Random pinning in a harmonic chain with third neighbours: the zero-point energy

Atoms of mass 1 on the infinite chain with third neighbours (short bonds join i to i + 1, and long bonds i to i + 3) have one displacement x each. A site has 2 short bonds and 2 long bonds. A bond costs ½K(x_i − x_j)², with K = 4 (short) and 1 (long), and each site has a tether 8x². Independently, with probability 1/2, each tether has its stiffness multiplied by 4.
Bound the quantum ground-state energy per atom, e, with ħ = 1.

Bounds and ranges, including those in percent, are rounded outwards (lower ends down, upper ends up). Gaps and other percentages come from the printed bounds.

Let ξ = 1 or 4 be the factor on a tether's stiffness, so that ξ_k = ⟨ξᵏ⟩ = 5/2, 17/2, 65/2, 257/2. With D the force-constant matrix in mass-weighted coordinates, e = ½ tr √D per atom. This is 2.532912 to 2.532913 if every ξ = 1, and 4.297810 to 4.297811 if every ξ = 4. It is jointly concave in the ξ's and, as a trace norm, jointly convex in their square roots. By Jensen's inequality, the uniform crystal with ξ = 5/2 gives e ≤ 3.530, and that with ξ = 9/4 = ⟨√ξ⟩² gives e ≥ 3.384. Raising one ξ lowers D^(−1/2), and with it the slope of e in any other, so e is also concave in the probability. Two pure domains thus give e ≥ 1/2 × 2.532912 + 1/2 × 4.297810 ≥ 3.415.

At most μ₀ = 1 mode per atom can have ω > 0. The moments μ_k = tr Dᵏ per atom are sums over closed walks on the atoms. Staying has the weight (10 + 16ξ)/m, and stepping along a bond −K/m. Using one tether j times brings a factor ξ_j:
μ₁ = 10 + 16ξ₁ = 50
μ₂ = 134 + 320ξ₁ + 256ξ₂ = 3110
μ₃ = 2020 + 6432ξ₁ + 7680ξ₂ + 4096ξ₃ = 216500
μ₄ = 32838 + 129280ξ₁ + 188416ξ₂ + 17408ξ₁² + 163840ξ₃ + 65536ξ₄ = 15812550

Now 2e sums ω over the modes, and μ_k sums ω²ᵏ. By Hölder's inequality, e ≤ ½√(μ₀μ₁) ≤ 3.5356 and e ≥ ½√(μ₁³/μ₂) ≥ 3.1698. Polynomials that are nonnegative for ω ≥ 0 and have no odd power beyond ω, summed over the modes, do better:
(ω − 5)²(ω − 9)²(ω² + 28ω + 241) = ω⁶ − 257ω⁴ + 35671ω² − 246960ω + 488025 ≥ 0, so 493920e ≤ 488025μ₀ + 35671μ₁ − 257μ₂ + μ₃, or e ≤ 3.4192.
ω(ω − 5)²(ω − 9)²(241ω³ + 6748ω² + 66901ω + 246960) = 241ω⁸ − 53117ω⁶ + 4204351ω⁴ − 175695075ω² + 500094000ω ≥ 0, so 1000188000e ≥ 175695075μ₁ − 4204351μ₂ + 53117μ₃ − 241μ₄, or e ≥ 3.3975.

Such polynomials with n double roots need the moments up to μ_2n, and the best roots are Gauss nodes. The moments are exact, from an expansion in the fluctuations of ξ with the listed number of terms.
n | μ_2n/μ_(2n−1) | terms | e ≥ | e ≤ | gap/upper bound | seconds from n − 1 to n
2 | 73.0 | 20 | 3.4076 | 3.4183 | 0.31% | 0.002
3 | 75.2 | 58 | 3.41517 | 3.41702 | 0.054% | 0.003
4 | 75.9 | 158 | 3.416708 | 3.416812 | 0.0030% | 0.004
5 | 76.3 | 410 | 3.416786 | 3.416806 | 0.00059% | 0.004
6 | 76.7 | 1026 | 3.416803 | 3.416805 | 0.000059% | 0.007
In all, 3.416803 ≤ e ≤ 3.416805.

The random mixture lies 0.042% to 0.043% above two pure domains. At other probabilities, with n = 14:
probability | μ₁ | μ₂ | e ≥ | e ≤ | excess over domains
0.1 | 30.8 | 1190 | 2.709930 | 2.709931 | 0.019% to 0.020%
0.25 | 38 | 1910 | 2.975230 | 2.975231 | 0.036% to 0.037%
0.75 | 62 | 4310 | 3.857658 | 3.857659 | 0.027% to 0.028%
0.9 | 69.2 | 5030 | 4.121833 | 4.121834 | 0.012% to 0.013%